The sixth electron miniband of a GaAs/AlGaAs superlattice with ten layers in 39.7 nm

At zero in-plane momentum, an electron's envelope u(z) has H = −(d/dz) p (d/dz) + V, with p = (38.1/m) meV nm² for a relative mass m. These model layers repeat without end:

layer | material | d (nm) | V (meV) | m
1 | Al0.3Ga0.7As | 2.5 | 250 | 0.092
2 | GaAs | 7 | 0 | 0.067
3 | Al0.3Ga0.7As | 2 | 250 | 0.092
4 | GaAs | 5 | 0 | 0.067
5 | Al0.3Ga0.7As | 1.2 | 250 | 0.092
6 | GaAs | 6 | 0 | 0.067
7 | Al0.3Ga0.7As | 2.5 | 250 | 0.092
8 | GaAs | 5 | 0 | 0.067
9 | Al0.3Ga0.7As | 2.5 | 250 | 0.092
10 | GaAs | 6 | 0 | 0.067

Enclose miniband 6 for all Bloch vectors, in meV.

All bounds are rounded outwards (lower ones down, upper ones up). Widths, gaps and percentages come from the printed bounds.

A free (Neumann) cut lets u jump, so it can only lower the levels. A hard (Dirichlet) one forces u = 0, and can only raise them. Neither leaves any dependence on the Bloch vector. Cutting all ten interfaces leaves boxes with levels V + p(jπ/d)², from j = 0 if free and j = 1 if hard. Here p ≈ 414.13, 568.66, 414.13, 568.66, 414.13, 568.66, 414.13, 568.66, 414.13, 568.66 and pπ²/d² ≈ 653.97, 114.54, 1021.8, 224.50, 2838.4, 155.90, 653.97, 224.50, 653.97, 155.90. Rounded outwards, the free levels start 0, 0, 0, 0, 0, 114, 155 and the hard ones 115, 156, 156, 225, 225, 459, 624.

Cutting through the middles of layers 1, 3, 5, 7 and 9 leaves five wells.

between layers | lowest free levels ≥ | lowest hard levels ≤
1 and 3 | 39.1, 161.2, 368.7 | 62.9, 254.4, 579.7
3 and 5 | 46.8, 234.3 | 118.2, 481.0
5 and 7 | 40.6, 189.3 | 86.2, 349.1
7 and 9 | 59.7, 237.0 | 97.0, 395.8
9 and 1 | 49.0, 195.6 | 75.6, 307.2

Sorted, these put miniband 6 in [161.2, 254.4] and miniband 7 above 189.3, which doesn't separate them.

Each level is certified by a count. A layer's solution with end values u and w gives ⟨H − E⟩ = a(u² + w²) − 2buw, where q = √(|E − V|/p), a = pq cot qd and b = pq/sin qd (hyperbolic if E < V). Adding these forms gives an exact Schur complement, a cyclic matrix in which neighbouring interfaces couple by −b (the last by +b if u is antiperiodic). So the levels below E number Σ ⌊qd/π⌋, over layers with E > V, plus that matrix's negative pivots (Wittrick–Williams).

By Floquet theory the bottom of miniband 6 is the sixth antiperiodic level. At E = 186.9, with p and q unrounded in the later columns:

layer | E − V | q | qd | a | b
1 | −63.1 | 0.3903 | 0.976 | 215.17 | 142.01
2 | 186.9 | 0.5733 | 4.013 | 274.21 | −426.00
3 | −63.1 | 0.3903 | 0.781 | 247.52 | 187.44
4 | 186.9 | 0.5733 | 2.866 | −1154.97 | 1200.10
5 | −63.1 | 0.3903 | 0.468 | 369.99 | 332.80
6 | 186.9 | 0.5733 | 3.440 | 1060.70 | −1109.67
7 | −63.1 | 0.3903 | 0.976 | 215.17 | 142.01
8 | 186.9 | 0.5733 | 2.866 | −1154.97 | 1200.10
9 | −63.1 | 0.3903 | 0.976 | 215.17 | 142.01
10 | 186.9 | 0.5733 | 3.440 | 1060.70 | −1109.67

From the interface before layer 1, the diagonal is 1275.87, 489.38, 521.73, −907.45, −784.98, 1430.69, 1275.87, −939.80, −939.80, 1275.87 and the corner entry −1109.67. These rounded entries have pivots 1276, 474, 139, −1161, 455, 1188, 239, −1024, 466, 1.9, of the same signs as the exact ones, so the count is 3 + 2 = 5 and the bottom is above 186.9.

The top of miniband 6 is the sixth periodic level. At E = 189.6:

layer | E − V | q | qd | a | b
1 | −60.4 | 0.3819 | 0.955 | 213.17 | 142.93
2 | 189.6 | 0.5774 | 4.042 | 260.37 | −419.06
3 | −60.4 | 0.3819 | 0.764 | 245.85 | 188.22
4 | 189.6 | 0.5774 | 2.887 | −1262.34 | 1304.34
5 | −60.4 | 0.3819 | 0.458 | 368.94 | 333.32
6 | 189.6 | 0.5774 | 3.465 | 981.16 | −1034.64
7 | −60.4 | 0.3819 | 0.955 | 213.17 | 142.93
8 | 189.6 | 0.5774 | 2.887 | −1262.34 | 1304.34
9 | −60.4 | 0.3819 | 0.955 | 213.17 | 142.93
10 | 189.6 | 0.5774 | 3.465 | 981.16 | −1034.64

From the interface before layer 1, the diagonal is 1194.33, 473.54, 506.22, −1016.49, −893.40, 1350.10, 1194.33, −1049.17, −1049.17, 1194.33 and the corner entry 1034.64. These rounded entries have pivots 1194, 456, 121, −1308, 407, 1077, 201, −1151, 429, −2.1, of the same signs as the exact ones, so the count is 3 + 3 = 6 and the top is below 189.6.

Bisecting on the same count gives the levels for each choice of cut:

cut at | bottom ≥ | top ≤ | excess over the last row's width | time
every interface | 114 | 459 | 1.3×10⁴% | –
every barrier | 161.2 | 254.4 | 3457% | 1.2 s
middle of layer 1 only | 179.0 | 207.9 | 1003% | 0.2 s on average
middle of layer 2 only | 94.5 | 191.8 | 3614% | –
middle of layer 3 only | 173.4 | 207.3 | 1194% | –
middle of layer 4 only | 98 | 212 | 4251% | –
middle of layer 5 only | 186.12 | 194.06 | 203% | –
middle of layer 6 only | 99 | 219 | 4480% | –
middle of layer 7 only | 186.44 | 189.76 | 27% | –
middle of layer 8 only | 93 | 221 | 4785% | –
middle of layer 9 only | 184.74 | 191.08 | 142% | –
middle of layer 10 only | 92 | 217 | 4671% | –
no cut | 186.94 | 189.56 | – | 0.1 s

The free cut in layer 3 loses about 14 at the bottom. Adding γu² just after it and subtracting γu² just before it changes nothing in the uncut crystal, but makes the bound 182.08 at γ = −87, 186.89 at γ = −170 and 142.80 at γ = −350 meV nm. These γ are chosen from the uncut crystal's edge state, as about half, once and twice its p(du/dz)/u ≈ −175 there.

With no cut, the bottom is also at most 186.95 and the top at least 189.55, so the width lies in [2.60, 2.62]. Miniband 5 ends in [92.70, 92.71], so the gap below lies in [94.23, 94.25]. Miniband 7 starts in [220.30, 220.31], so the gap above lies in [30.74, 30.76].